Searching for the best lower bound from a fixed number of operators: 6 electrons in 6 orbitals of vinyl acetate with its H7–C1–C2–O3 dihedral at 85°

Vinyl acetate (C₄H₆O₂, SMILES C=COC(C)=O, with its heavy atoms numbered from the left), turned about its C1–C2 bond so that the dihedral H7–C1–C2–O3 is 85° (from 0°). Bond lengths in Å: C1–C2 1.32; C2–O3 1.38; C4–O6 1.20; C1–H8 1.07. We keep 6 electrons in 6 localized RHF/6-31G* orbitals, and freeze the other 40. Filled in the mean field: 1 = σ(C1–H8), 2 = π(C4–O6), 3 = π(C1–C2). Empty: 4 = π*(C4–O6), 5 = σ*(C1–C2–O3), 6 = σ*(C1–H8).

Let a_p and b_p remove an up and a down electron from orbital p, and E_pq = a_p†a_q + b_p†b_q. Then H = Σ h_pq E_pq + ½ Σ (pq|rs) (E_pq E_rs − δ_qr E_ps) is defined by these rounded integrals, with h_pq = h_qp and (pq|rs) = (qp|rs) = (rs|pq). Any others are set to zero. That can drop small repulsion integrals, apart from their mean field, which we add to h. With that and the rounding, this H is only a model of the active space. Energies are in millihartree.
h11 = −2382, h22 = −1713, h33 = −1868, h44 = −1231, h55 = −1333, h66 = −1471, h12 = −2, h13 = −8, h14 = −4, h15 = −38, h16 = −167, h23 = −8, h24 = 72, h25 = −11, h26 = 1, h34 = −21, h35 = −132, h36 = 5, h45 = −40, h46 = 6, h56 = 42
(11|11) = 675, (11|22) = 124, (11|33) = 413, (11|44) = 134, (11|55) = 334, (11|66) = 637, (22|22) = 613, (22|33) = 153, (22|44) = 509, (22|55) = 196, (22|66) = 122, (33|33) = 457, (33|44) = 167, (33|55) = 415, (33|66) = 406, (44|44) = 549, (44|55) = 230, (44|66) = 132, (55|55) = 548, (55|66) = 327, (66|66) = 651
(13|13) = 29, (15|15) = 16, (16|16) = 153, (24|24) = 138, (34|34) = 2, (35|35) = 88, (36|36) = 18, (45|45) = 3, (56|56) = 10
(11|12) = 3, (11|13) = −23, (11|14) = 5, (11|15) = 28, (11|16) = 5, (11|23) = 4, (11|24) = 6, (11|25) = 5, (11|26) = −2, (11|34) = 17, (11|35) = 81, (11|45) = 9, (11|56) = 5, (22|13) = 5, (22|14) = −2, (22|15) = −2, (22|16) = 8, (22|24) = −102, (22|25) = −5, (22|26) = 4, (22|34) = −17, (22|35) = −26, (22|45) = −2, (22|56) = 2, (33|14) = 2, (33|15) = 2, (33|16) = 82, (33|23) = 3, (33|24) = 9, (33|25) = 5, (33|34) = 16, (33|35) = 36, (33|36) = −5, (33|45) = 7, (33|56) = 4, (44|13) = 7, (44|14) = −3, (44|15) = −2, (44|16) = 9, (44|23) = −6, (44|24) = 21, (44|25) = −4, (44|26) = 2, (44|34) = −20, (44|35) = −30, (44|45) = −6, (44|56) = 3, (55|13) = 18, (55|15) = −3, (55|16) = 60, (55|24) = 20, (55|25) = 3, (55|34) = 9, (55|35) = −62, (55|45) = −6, (55|46) = 2, (55|56) = 10, (66|12) = 3, (66|13) = −22, (66|14) = 4, (66|15) = 24, (66|16) = −14, (66|23) = 4, (66|24) = 6, (66|25) = 5, (66|26) = −3, (66|34) = 17, (66|35) = 83, (66|45) = 9, (66|56) = 3
(13|14) = 2, (13|15) = 14, (13|35) = −11, (13|36) = 18, (13|46) = 2, (13|56) = 13, (14|15) = 2, (15|16) = −2, (15|35) = 12, (15|36) = 12, (15|56) = 10, (16|34) = 5, (16|35) = 28, (16|36) = −13, (16|45) = 3, (16|56) = 6, (23|24) = −6, (23|35) = 3, (24|34) = −3, (24|35) = −3, (24|45) = −2, (34|35) = 6, (35|36) = −2, (35|45) = 6, (36|56) = 11

E₀ is the lowest energy of this finite-basis H for 6 electrons with total spin 0. ⟨H⟩ is linear in the moments γ_pq = ⟨E_pq⟩ and Γ(pq|rs) = ⟨E_pq E_rs⟩ − δ_qr γ_ps, the spin-free one- and two-electron reduced density matrices (RDMs). As H is real, we can take the state to be real, with γ_pq = γ_qp and Γ(pq|rs) = Γ(rs|pq) = Γ(qp|sr). Minimizing ⟨H⟩ over all values of the moments that meet a chosen set of necessary conditions is a semidefinite program, and gives a lower bound (the variational 2-RDM method, or bootstrap).

Our operators are the excitations E_pq, the triplet excitations M_pq = √6 b_p†a_q, the singlet pairs S_pq = b_q a_p + b_p a_q, the triplet pairs T_pq = √6 a_q a_p, the hole pairs S† and T†, and c_p = √2 a_p and c†. The square roots only clear fractions. Averaging a state over all directions of its spin leaves γ and Γ unchanged, so we always do so, for trial states too. Then γ and Γ determine the averages of our operators' products. Normal ordering gives
⟨E_pq†E_rs⟩ = δ_pr γ_qs + Γ(qp|rs)
⟨M_pq†M_rs⟩ = 3δ_pr γ_qs − Γ(qp|rs) − 2Γ(qs|rp)

The N-representability conditions that we impose are:
- Sum rules, two for the number of electrons and one for the total spin: Σ γ_pp = 6, Σ_r Γ(pq|rr) = 5γ_pq and Σ_r Γ(pr|rq) = −γ_pq.
- Box bounds: 0 ≤ γ_pp ≤ 2, 0 ≤ Γ(pp|qq) ≤ 4, and any other γ is within ±1 and Γ within ±2.
- ⟨A†A⟩ ≥ 0 for each single operator A above.
- The square O†O has ⟨O†O⟩ ≥ 0 for every real combination O of the operators in a chosen basis, so that their moment matrix ⟨A†B⟩ is positive semidefinite. It has a block for each type of operator, and the constant 1 counts as type E. Complete blocks give the P (S, T), Q (S†, T†) and G (E, M) conditions.

This H is small enough to diagonalize, so we do that first. To make a trial state, we take the main kets of the exact lowest state, and optimize and round their amplitudes. This trial state, which we don't normalize, gives an upper bound. In its kets, pq creates the singlet pair a_p†b_q† + a_q†b_p†, and pp creates a_p†b_p†.
ψ = 500|11 22 33⟩ − 72|11 33 44⟩ − 44|11 22 55⟩ − 43|22 33 66⟩ + 15|11 24 33⟩ − 8|11 22 35⟩ + 7|13 22 56⟩ − 6|11 22 66⟩ + 6|11 44 55⟩ − 6|13 22 66⟩ + 6|33 44 66⟩ − 4|11 22 45⟩ + 4|11 22 56⟩ + 4|22 55 66⟩ + 3|13 22 55⟩ − 3|16 22 35⟩ − 3|22 33 55⟩ + 2|11 22 36⟩ − 2|11 23 44⟩ − 2|16 22 34⟩ + 2|22 33 56⟩ − |13 44 56⟩ − |24 33 66⟩
Its energy is U ≈ −7522.062, and its correlation energy, counted from its first ket, is 43. The orbitals hold 1.98, 1.96, 1.98, 0.04, 0.02 and 0.02 electrons. By the gap we mean U minus the lower bound, and by a gain or loss a rise or fall of the lower bound. We also solve with complete blocks beforehand, and use that bound and E₀ to judge our progress and decide when to stop.

We start with the operators that act only within orbitals {1, 2, 4, 6} or {3, 5}:
Complete blocks: c, c†
Block E: all but E13, E15, E23, E25, E31, E32, E34, E36, E43, E45, E51, E52, E54, E56, E63 and E65
Block M: all but M13, M15, M23, M25, M31, M32, M34, M36, M43, M45, M51, M52, M54, M56, M63 and M65
Block S: all but S13, S15, S23, S25, S34, S36, S45 and S56
Block S†: all but S13†, S15†, S23†, S25†, S34†, S36†, S45† and S56†
Block T: T12, T14, T16, T24, T26, T35, T46
Block T†: T12†, T14†, T16†, T24†, T26†, T35†, T46†
The bound is then −9465.

We may add 14 operators, and want the smallest gap. We first choose them greedily. At each step we look for single operators or small groups that would rule out the current minimizer, and shortlist them, mainly by cheap estimates that use ψ. We try each candidate by solving again, and keep the one that raises the bound most per operator. Those that we show or work through are picked afterwards: the winner, and a sample that favours large gains and violations. Choices are made before rounding, and ties or very near ties are broken arbitrarily. Gains, losses and computed bounds follow from the rounded gaps, so a very small gain or loss shows as zero. Moments, matrix entries, weights and other diagnostics are each rounded from unrounded values, so they can disagree in the last digits, or show as zero when small. Numbers are computed in floating point unless they are called proved. Proved bounds are rounded outwards, and the windows between them come from the printed numbers, as do percentages. By the minimizer we mean the optimal moments, taken near their analytic centre if they aren't unique.

The dual solution is a certificate: it writes ⟨H⟩ as the bound plus nonnegative terms, such as weighted squares. A term's slack is its value in ψ, so the slacks add up to the gap and show where the bound, or ψ, falls short. In a tight certificate, an operator's square can therefore have a large weight only if the operator nearly annihilates ψ. A certificate's split into squares isn't unique, so squares that we quote in different places can come from different splits.

Step 1. The gap is 1943. We try 29 candidates.
Terms with most slack, taking at most one from each block: 62(2 − Γ(34|44)) has 124; 54(2 − Γ(13|66)) has 108; 52(2 + Γ(11|15)) has 104.
The off-diagonal moments that lower the minimizer's energy most, relative to ψ, are Γ(11|15) = −2 (0.00 in ψ; coefficient 56 in ⟨H⟩, counting every term with this moment), Γ(15|66) = −2 (0.00 in ψ; coefficient 48 in ⟨H⟩) and Γ(11|13) = 2 (0.00 in ψ; coefficient −46 in ⟨H⟩).
As a check, we then solve for each operator not yet in block E, with these gains: E13 → 415; E15 → 401; E23 → 164; E25 → 88; E31 → 417; E32 → 171; E34 → 453; E36 → 143; E43 → 408; E45 → 243; E51 → 339; E52 → 84; E54 → 247; E56 → 95; E63 → 102; E65 → 92.
And for each not yet in block M: M13 → 389; M15 → 411; M23 → 226; M25 → 99; M31 → 390; M32 → 190; M34 → 373; M36 → 268; M43 → 306; M45 → 195; M51 → 288; M52 → 72; M54 → 199; M56 → 184; M63 → 107; M65 → 176.
And for each not yet in block S: S13 → 180; S15 → 322; S23 → 115; S25 → 62; S34 → 298; S36 → 139; S45 → 162; S56 → 100.
The best of these is also the best of our candidates. We keep E34, which moves an electron from π*(C4–O6) to π(C1–C2). Since E34 puts an electron into the nearly full π(C1–C2), it nearly annihilates ψ, and its square averages to only 0.0006 there. The new certificate has E34 in the square of E34 − 0.55 E44 + 0.09 E35 + 0.98 + …, with weight 68, and its cross terms with E34 supply all of the coefficient 12 of Γ(34|53) in ⟨H⟩.

Step 2. The gap is 1490. We try 29 candidates, and show 11.
Slack in each block or other part of the certificate, leaving out any that rounds to zero: box bounds 1470, E 4, M 2, S 1, S† 1, c 5, c† 7.
(a) The minimizer has Γ(11|15) = −2 (0.00 in ψ; coefficient 56 in ⟨H⟩) and Γ(16|65) = −2 (0.00 in ψ; coefficient 12 in ⟨H⟩). For A = M15, B = M11 and C = M66,
⟨A†A⟩ = 3γ55 − 2Γ(11|55) − Γ(15|51) = 0.05
⟨A†B⟩ = 3γ15 − 3Γ(11|15) = 6.69, ⟨B†B⟩ = 3γ11 − 3Γ(11|11) = 0.00
⟨A†C⟩ = −Γ(15|66) − 2Γ(16|65) = 6, ⟨B†C⟩ = −Γ(11|66) − 2Γ(16|61) = 0.00, ⟨C†C⟩ = 3γ66 − 3Γ(66|66) = 0.00
So O = A − 0.7B − 0.7C has ⟨O†O⟩ = −18, against less than 0.1 in ψ.
Adding M15 would constrain Γ(11|15), Γ(15|66), Γ(15|53), Γ(13|55) and 14 more, whose box-bound terms have slack 104 + 88 + 68 + 52 + 237 = 549. It gains 405.
(b) The minimizer has Γ(23|33) = −2 (0.00 in ψ; coefficient 6 in ⟨H⟩), γ22 = 1.96, γ23 = 0, γ33 = 1.97, Γ(22|33) = 3.91, Γ(23|32) = −1.96 and Γ(33|33) = 1.97. For O = M32 − M33,
⟨O†O⟩ = [3γ22 − 2Γ(22|33) − Γ(23|32)] + [3γ33 − 3Γ(33|33)] − 2[3γ23 − 3Γ(23|33)] = 0.02 + 0.00 − 12.00 = −11.98, against 0.1 in ψ.
Adding M32 would constrain Γ(23|44), Γ(23|42), Γ(23|24), Γ(12|23) and 8 more, whose box-bound terms have slack 29 + 24 + 24 + 20 + 71 = 168. It gains 119.
(c) The minimizer has Γ(13|64) = −2 (0.00 in ψ; coefficient 4 in ⟨H⟩), γ66 = 0.03, Γ(13|31) = −1.96 and Γ(46|64) = −0.01. For O = E13 + E46,
⟨O†O⟩ = [γ33 + Γ(13|31)] + [γ66 + Γ(46|64)] + 2Γ(13|64) = 0.01 + 0.02 − 4.00 = −3.97, against 0.03 in ψ.
Adding E13 would constrain Γ(13|66), Γ(11|13), Γ(13|55), Γ(13|35) and 6 more, whose box-bound terms have slack 108 + 92 + 52 + 44 + 84 = 380. It gains 395.
Gains from other candidates: E15 → 401; E31 → 399; M13 → 344; M31 → 338; M45 → 208; M54 → 204; S15 → 342; S15† → 358.
We keep M15, which moves an electron from σ*(C1–C2–O3) to σ(C1–H8) and flips its spin. Since M15 puts an electron into the nearly full σ(C1–H8), it nearly annihilates ψ, and its square averages to only 0.0032 there. The new certificate has M15 in the square of M15 − 0.2 M35 + 0.19 M33 − 0.12 M14 + …, with weight 45, and its cross terms with M15 supply all of the coefficient 36 of Γ(13|55) in ⟨H⟩.

Step 3. The gap is 1085. We try 28 candidates, and show 13.
(a) The minimizer has Γ(13|14) = −2 (0.00 in ψ; coefficient 4 in ⟨H⟩), Γ(13|46) = −2 (0.00 in ψ; coefficient 4 in ⟨H⟩), γ11 = 1.97, γ44 = 0.04, γ66 = 0.03, Γ(13|31) = −1.97, Γ(14|41) = −0.02, Γ(14|64) = 0 and Γ(46|64) = −0.02. For O = E31 + 0.7 E14 + 0.7 E46,
⟨O†O⟩ = [γ11 + Γ(13|31)] + 0.49[γ44 + Γ(14|41)] + 0.49[γ66 + Γ(46|64)] + 1.4Γ(13|14) + 1.4Γ(13|46) + 0.98Γ(14|64) = 0.00 + 0.01 + 0.00 − 2.80 − 2.80 + 0.00 = −5.59, against 0.03 in ψ.
Adding E31 would constrain Γ(11|13), Γ(13|66), Γ(13|53), Γ(13|44) and 5 more, whose box-bound terms have slack 92 + 88 + 44 + 28 + 52 = 304. It gains 348.
(b) The minimizer has Γ(46|65) = −2 (0.00 in ψ; coefficient 0 in ⟨H⟩), Γ(45|66) = −2 (0.00 in ψ; coefficient 18 in ⟨H⟩), γ55 = 0.03, Γ(44|55) = 0.06, Γ(45|54) = −0.03 and Γ(66|66) = 0.03. For O = M45 − M66,
⟨O†O⟩ = [3γ55 − 2Γ(44|55) − Γ(45|54)] + [3γ66 − 3Γ(66|66)] + 2[Γ(45|66) + 2Γ(46|65)] = 0.00 + 0.00 − 12.00 = −12.00, against 0.1 in ψ.
Adding M45 would constrain Γ(45|66), Γ(33|45), Γ(25|44), Γ(35|54) and 10 more, whose box-bound terms have slack 44 + 36 + 31 + 24 + 105 = 240. It gains 184.
(c) The minimizer has Γ(16|63) = 2 (0.00 in ψ; coefficient −26 in ⟨H⟩), Γ(13|66) = 2 (0.01 in ψ; coefficient −44 in ⟨H⟩), γ33 = 1.97 and Γ(11|33) = 3.93. For O = M13 + M66,
⟨O†O⟩ = [3γ33 − 2Γ(11|33) − Γ(13|31)] + [3γ66 − 3Γ(66|66)] − 2[Γ(13|66) + 2Γ(16|63)] = 0.02 + 0.00 − 12.00 = −11.98, against less than 0.1 in ψ.
Adding M13 would constrain Γ(11|13), Γ(13|66), Γ(16|63), Γ(13|53) and 9 more, whose box-bound terms have slack 92 + 88 + 52 + 44 + 122 = 398. It gains 316.
Gains from other candidates: E13 → 343; E23, E32 and E54 → 377; E45 → 221; M23 → 165; M31 → 320; M32 → 148; M34 → 173; M54 → 178; S13 → 130; S13† → 199.
We keep E31, which moves an electron from σ(C1–H8) to π(C1–C2). The new certificate has E31 in the square of E31 + 0.43 E44 − 0.16 E53 − 1.52 + …, with weight 69, and its cross terms with E31 supply all of the coefficient −22 of Γ(13|53) in ⟨H⟩.

Step 4. The gap is 737. We try 28 candidates, and show 11.
(a) The minimizer has Γ(25|66) = −2 (0.00 in ψ; coefficient 10 in ⟨H⟩), Γ(26|65) = −2 (0.00 in ψ; coefficient 0 in ⟨H⟩), γ66 = 0.03, Γ(22|66) = 0.03, Γ(26|62) = −0.01, Γ(55|66) = 0.06 and Γ(56|65) = −0.03. For O = M26 − M56,
⟨O†O⟩ = [3γ66 − 2Γ(22|66) − Γ(26|62)] + [3γ66 − 2Γ(55|66) − Γ(56|65)] + 2[2Γ(25|66) + Γ(26|65)] = 0.04 + 0.00 − 12.00 = −11.96, against less than 0.1 in ψ.
Adding M56 would constrain Γ(15|66), Γ(45|66), Γ(55|56), Γ(16|56) and 8 more, whose box-bound terms have slack 92 + 44 + 28 + 24 + 62 = 250. It gains 225.
(b) The minimizer has Γ(46|65) = −2 (0.00 in ψ; coefficient 0 in ⟨H⟩), Γ(45|66) = −2 (0.00 in ψ; coefficient 18 in ⟨H⟩), γ55 = 0.05, Γ(44|55) = 0.06, Γ(45|54) = −0.03 and Γ(66|66) = 0.03. For O = M45 − M66,
⟨O†O⟩ = [3γ55 − 2Γ(44|55) − Γ(45|54)] + [3γ66 − 3Γ(66|66)] + 2[Γ(45|66) + 2Γ(46|65)] = 0.06 + 0.00 − 12.00 = −11.94, against 0.1 in ψ.
Adding M45 would constrain Γ(45|66), Γ(33|45), Γ(25|44), Γ(35|54) and 9 more, whose box-bound terms have slack 44 + 36 + 31 + 24 + 87 = 222. It gains 150.
(c) The minimizer has Γ(44|45) = 2 (0.00 in ψ; coefficient −12 in ⟨H⟩) and Γ(46|65) = −2 (0.00 in ψ; coefficient 0 in ⟨H⟩). For A = M54, B = M44 and C = M66,
⟨A†A⟩ = 3γ44 − 2Γ(44|55) − Γ(45|54) = 0.05
⟨A†B⟩ = −3Γ(44|45) = −6, ⟨B†B⟩ = 3γ44 − 3Γ(44|44) = 0.01
⟨A†C⟩ = −Γ(45|66) − 2Γ(46|65) = 6, ⟨B†C⟩ = −Γ(44|66) − 2Γ(46|64) = 0.00, ⟨C†C⟩ = 3γ66 − 3Γ(66|66) = 0.00
So O = A + 0.7B − 0.7C has ⟨O†O⟩ = −17, against 0.1 in ψ.
Adding M54 would constrain Γ(45|66), Γ(33|45), Γ(25|44), Γ(35|54) and 9 more, whose box-bound terms have slack 44 + 36 + 31 + 24 + 87 = 222. It gains 146.
Gains from other candidates: E23 → 189; E23, E32 and E45 → 383; E25 → 93; E32 → 189; E45 → 191; E54 → 190; S34 → 118; S34† → 119.
We keep M56, which moves an electron from σ*(C1–H8) to σ*(C1–C2–O3) and flips its spin.

Step 5. The gap is 512. We try 26 candidates.
Slack by part: box bounds 488, E 9, M 9, S 1, S† 1, c 3, c† 1.
Terms with most slack: 26(2 − Γ(16|36)) has 51; 20(2 − Γ(16|63)) has 40; 18(2 + Γ(33|45)) has 36.
Off the diagonal, the energy is lowered most by Γ(16|63) = 2 (0.00 in ψ; coefficient −26 in ⟨H⟩), Γ(16|36) = 2 (0.02 in ψ; coefficient −26 in ⟨H⟩) and Γ(33|45) = −2 (0.00 in ψ; coefficient 14 in ⟨H⟩).
As a check, we then solve for each operator not yet in block E, with these gains: E13 → 6; E15 → 19; E23 → 194; E25 → 88; E32 → 193; E36 → 135; E43 → 2; E45 → 129; E51 → 8; E52 → 71; E54 → 128; E56 → 29; E63 → 94; E65 → 29.
And for each not yet in block M: M13 → 75; M23 → 176; M25 → 73; M31 → 73; M32 → 163; M34 → 121; M36 → 140; M43 → 50; M45 → 143; M51 → 2; M52 → 61; M54 → 137; M63 → 79; M65 → 7.
And for each not yet in block S: S13 → 55; S15 → 19; S23 → 74; S25 → 56; S34 → 119; S36 → 79; S45 → 48; S56 → 22.
And for each not yet in block S†: S13† → 70; S15† → 18; S23† → 126; S25† → 57; S34† → 119; S36† → 78; S45† → 35; S56† → 13.
The best of these is also the best of our candidates. We keep E23, which moves an electron from π(C1–C2) to π(C4–O6).

In tables, O combines the new operators, and perhaps some already in the basis, so that its square has a negative average at the minimizer.

Steps 6 to 14, showing only what we keep:
step | gap | add | O | ⟨O†O⟩ | in ψ | gain
6 | 318 | M45 | M24 + M45 | −12 | 0.2 | 135
7 | 182.8 | E36 | E36 − 0.5 E53 − 0.5 E61 | −3.0 | 1.0 | 93.7
8 | 89.1 | E25 | E25 − 0.7 E22 + 0.7 E33 | −5.6 | 0.06 | 55.7
9 | 33.4 | S15† | S15† − 0.9 S33† | −0.78 | 0.041 | 9.8
10 | 23.60 | E56 | E56 + 0.8 E31 + 0.5 E55 | −0.10 | 0.015 | 5.04
11 | 18.56 | E45 | E35 + E45 + 0.2 E53 | −0.23 | 0.045 | 5.78
12 | 12.78 | S13 | S66 − 0.2 S13 + 0.1 S11 | −0.076 | 0.063 | 2.71
13 | 10.07 | E32 | E32 − 0.9 E24 | −0.43 | 0.054 | 2.43
14 | 7.64 | E65 | E16 + 0.8 E65 + 0.1 E61 | −0.047 | 0.013 | 1.09

With 14 operators added, the bound is −7528.61 and the gap is 6.55.

Later choices can make earlier ones redundant, so we next try swaps. We take out each of the added operators in turn, try up to 20 likely others in its place, and list the best of them. For up to seven rounds we make the best swap, unless it gains very little. After the first round, a table may show only the best swap and a random sample of the others.

Swap 1. The gap is 6.55.
Slack by part: E 4.2, M 1.2, S 0.6, S† 0.5, T† 0.1.
Terms with most slack: the square of E34 − 0.72 E44 + 0.62 E45 + 1.22 + … with weight 50 has 1.7; the square of M35 + 0.71 M15 + 0.64 M55 + 0.6 M33 + … with weight 28 has 0.41; the square of S66 − 0.86 S55 + 0.34 S35 − 0.09 S13 + … with weight 45 has 0.35.
Off the diagonal, the energy is lowered most by Γ(11|35) = −0.080 (−0.056 in ψ; coefficient 162 in ⟨H⟩), Γ(22|34) = 0.06 (0.00 in ψ; coefficient −34 in ⟨H⟩), Γ(16|16) = −0.181 (−0.170 in ψ; coefficient 153 in ⟨H⟩) and Γ(35|35) = −0.193 (−0.174 in ψ; coefficient 88 in ⟨H⟩).
take out | gap without it | put in | gap then
E23 | 8.23 | M34 | 6.41
E25 | 49.3 | M25 | 7.07
E31 | 195.4 | M31 | 9.84
E32 | 8.93 | M32 | 6.74
E34 | 352 | M34 | 10.25
E36 | 39.1 | M36 | 7.42
E45 | 11.13 | S45 | 6.78
E56 | 10.83 | S56 | 6.80
E65 | 7.64 | E15 | 6.58
M15 | 24.70 | E15 | 6.20
M45 | 7.64 | E54 | 6.26
M56 | 6.78 | E43 | 5.82
S13 | 9.36 | M63 | 6.51
S15† | 11.80 | M13 | 6.51
Without M56, the minimizer has Γ(16|34) = −0.10 (−0.02 in ψ; coefficient 10 in ⟨H⟩). For A = E16, B = E61, C = E43 and D = E53,
⟨A†A⟩ = γ66 + Γ(16|61) = 0.0193
⟨A†B⟩ = Γ(16|16) = −0.181, ⟨B†B⟩ = γ11 + Γ(16|61) = 1.98
⟨A†C⟩ = Γ(16|34) = −0.098, ⟨B†C⟩ = Γ(16|43) = 0.01, ⟨C†C⟩ = γ33 + Γ(34|43) = 1.94
⟨A†D⟩ = Γ(16|35) = −0.064, ⟨B†D⟩ = Γ(16|53) = 0.01, ⟨C†D⟩ = Γ(34|53) = 0.00, ⟨D†D⟩ = γ33 + Γ(35|53) = 1.97
So O = A + 0.1B + 0.05C + 0.03D has ⟨O†O⟩ = −0.0040, against 0.0043 in ψ.
We swap M56 for E43.

Swap 2. The gap is 5.82.
take out | gap without it | put in | gap then
E31 | 195.2 | M31 | 9.33
E34 | 39.2 | M34 | 7.39
E43 | 6.78 | M54 | 5.96
E45 | 9.85 | M54 | 5.67
M45 | 6.98 | E54 | 4.75
S15† | 11.01 | M13 | 5.97
Without M45, the minimizer has Γ(35|45) = −0.18 (0.00 in ψ; coefficient 12 in ⟨H⟩), γ44 = 0.04, γ55 = 0.03, Γ(35|53) = 0.00 and Γ(45|54) = 0. For O = E35 + E54,
⟨O†O⟩ = [γ55 + Γ(35|53)] + [γ44 + Γ(45|54)] + 2Γ(35|45) = 0.03 + 0.04 − 0.36 = −0.29, against 0.060 in ψ.
We swap M45 for E54.

Swap 3. The gap is 4.75.
Terms with most slack: the square of E44 + 0.93 E22 + 0.85 E55 − 2.91 + … with weight 84 has 0.8; the square of M55 + 0.96 M22 + 0.93 M44 + 0.85 M33 + … with weight 62 has 0.42.
take out | gap without it | put in | gap then
E23 | 6.82 | M32 | 5.17
E25 | 73.8 | M25 | 5.08
E45 | 6.83 | M45 | 5.76
M15 | 126.7 | E15 | 4.42
S15† | 9.72 | M13 | 4.94
Without M15, the minimizer has Γ(15|66) = −2 (0.00 in ψ; coefficient 48 in ⟨H⟩), γ55 = 0.03, γ66 = 0.02, Γ(15|51) = −0.03 and Γ(66|66) = 0.02. For O = E15 + E66,
⟨O†O⟩ = [γ55 + Γ(15|51)] + [γ66 + Γ(66|66)] + 2Γ(15|66) = 0.00 + 0.04 − 4.00 = −3.96, against 0.03 in ψ.
We swap M15 for E15.

Swap 4. The gap is 4.42.
take out | gap without it | put in | gap then
E25 | 73.0 | M25 | 4.78
E36 | 32.9 | M36 | 4.57
E43 | 6.06 | M43 | 5.40
E45 | 6.82 | M45 | 5.41
S15† | 7.10 | E13 | 4.13
Without S15†, the minimizer has Γ(13|53) = 0.21 (0.00 in ψ; coefficient −22 in ⟨H⟩), γ33 = 1.97, γ55 = 0.03, Γ(13|31) = −1.95 and Γ(35|53) = 0.00. For O = E13 − E35,
⟨O†O⟩ = [γ33 + Γ(13|31)] + [γ55 + Γ(35|53)] − 2Γ(13|53) = 0.02 + 0.03 − 0.42 = −0.37, against 0.035 in ψ.
We swap S15† for E13.

Swap 5. The gap is 4.13.
Off the diagonal, the energy is lowered most by Γ(11|35) = −0.074 (−0.056 in ψ; coefficient 162 in ⟨H⟩), Γ(35|35) = −0.199 (−0.174 in ψ; coefficient 88 in ⟨H⟩), Γ(16|16) = −0.180 (−0.170 in ψ; coefficient 153 in ⟨H⟩) and Γ(15|35) = −0.045 (−0.012 in ψ; coefficient 24 in ⟨H⟩).
take out | gap without it | put in | gap then
E13 | 7.10 | M13 | 4.19
E15 | 254.4 | M15 | 5.46
E23 | 4.90 | M23 | 4.19
E25 | 72.6 | M25 | 4.42
E31 | 4.91 | E63 | 4.20
E32 | 6.62 | S34† | 4.40
E34 | 35.5 | M34 | 5.09
E36 | 32.3 | E63 | 4.28
E43 | 5.78 | M43 | 5.06
E45 | 6.18 | M45 | 4.82
E54 | 6.14 | M45 | 4.49
E56 | 5.71 | E63 | 4.88
E65 | 5.69 | M56 | 4.64
S13 | 7.93 | E63 | 4.53
These swaps would gain very little, if anything, so we stop.

A greedy search favours the blocks that it has already opened. So for each block that lacks more than 6 operators at the start, we also try filling it first, and using the others only once it stops gaining. In both stages we undo any last steps that gain little per operator. These are the operators picked, with the gap after each:
Block E first: E34 → 1490; E15 → 1089; E31 → 710; E45 → 472; E32 → 277.2; E25 → 172.8; E36 → 92.5; E56 → 18.22; E13 → 12.80; E63 → 9.64; E65 → 7.39; E54 → 6.55; E43 → 5.22; E51 → 4.47.
Block M first: M15 → 1532; M34 → 1171; M31 → 838; M36 → 597; M56 → 364; M23 → 207.6; M45 → 95.0; M25 → 40.8; M32 → 26.91; M65 → 20.20; M63 → 16.49; M13 → 14.11; M51 → 12.01; M43 → 10.93.
Block S first: S15 → 1621; S34 → 1304; S13 → 1123; S36 → 984; S56 → 848; S23 → 786; S25 → 735; S45 → 693; E34 → 444; E15 → 240.9; M13 → 133.1; E25 → 41.7; E65 → 17.05; E32 → 9.71.
Block S† first: S15† → 1602; S34† → 1282; S13† → 1079; S23† → 899; S56† → 778; S25† → 726; S36† → 683; S45† → 646; E34 → 403; E15 → 207.5; M36 → 130.4; E54 → 52.8; E25 → 20.51; E56 → 10.99.
Block T first: T45 → 1906; T25 → 1865; E34 → 1375; M15 → 971; E31 → 650; E54 → 464; E23 → 286.8; M56 → 149.9; E36 → 70.4; M25 → 30.1; S15 → 19.47; E56 → 14.54; S13 → 11.65; E32 → 9.42.
Block T† first: T13† → 1903; T45† → 1864; E34 → 1431; E15 → 1021; E13 → 677; E45 → 424; E23 → 245.0; E56 → 145.4; E36 → 61.2; E25 → 19.95; S13 → 15.29; E65 → 11.07; E32 → 7.62; E54 → 6.33.
We also try a beam search, with a tighter shortlist. It extends each basis by only its most promising candidates, and keeps the best four such bases of each size, counting those with equal gaps as one. It picks these, with the gap after each: E34 → 1490; E15 → 1089; E31 → 710; E45 → 472; E32 → 277.2; E56 → 174.4; E36 → 89.2; E25 → 18.22; E13 → 12.80; S13 → 9.22; E65 → 7.25; E54 → 6.17; E43 → 4.90; E23 → 4.13.

We can also work downwards, by completing blocks and then repeatedly dropping the new operators that the certificate needs least, until few enough are left:
blocks completed | new operators | gap with them all | left after pruning | gap
E | 16 | 3.47 | E13, E15, E31, E32, E34, E36, E43, E45, E51, E52, E54, E56, E63, E65 | 6.76
all | 64 | 1.313 | E13, E15, E31, E34, E36, E45, E54, E56, M56, S13, S23, S13†, S45†, S56† | 132.6
We also try completing block M, but even that doesn't beat the greedy choice, so we don't prune it.

The best choice that we kept is E13, E15, E23, E25, E31, E32, E34, E36, E43, E45, E54, E56, E65 and S13, with a gap of 4.13 against the greedy 6.55. It has 10 operators in common with the greedy choice.

Completing every block, which gives all of P, Q and G, would leave a gap of 1.313. Adding the T1 and T2 conditions as well, ⟨O†O + OO†⟩ ≥ 0 for every cubic O, would leave 0.187.

The sum-of-squares certificate for the conditions that we chose, rounded to rational numbers and verified in exact arithmetic, proves E₀ ≥ −7526.19. These are some of its main squares:
weight | operator | slack
461 | E44 + 0.98 E22 + 0.44 E55 − 2.65 + … | 0.32
300 | E16 + 0.14 E35 + 0.12 E33 − 0.22 + … | 0.19
236 | E24 + 0.15 E42 − 0.07 E22 + 0.14 + … | 0.04
134 | S66 + 0.14 S55 + 0.1 S16 + 0.09 S11 + … | 0.17
69 | S22† − 0.68 S24† + 0.13 S44† − 0.04 S12† + … | 0.01
40 | S44 + 0.15 S22 − 0.06 S35 − 0.03 S46 + … | 0.02
The sum E22 + E44 counts the electrons in π(C4–O6) and π*(C4–O6) together, and that number fluctuates much less than its parts: its variance is 0.00022 in ψ, against 0.081 for E44 alone.
To see why E24 and E42 go together, note that E24|11 33 44⟩ = E42|11 22 33⟩. These kets have amplitudes −72 and 500 in ψ, so they cancel in E24 + 0.14 E42. Its square averages to 0.0037 in ψ, against 0.044 for E24 alone.
Note that S66|22 33 66⟩ = S11|11 22 33⟩. These kets have amplitudes −43 and 500 in ψ, so they cancel in S66 + 0.086 S11. Its square averages to 0.0017 in ψ, against 0.031 for S66 alone.

With the trial state, we have proved −7526.19 ≤ E₀ ≤ −7522.06, a window of 4.13, or 10% of ψ's correlation energy. Our earlier diagonalization gave E₀ ≈ −7522.25, so the lower bound is off by 3.94 and the upper by 0.19.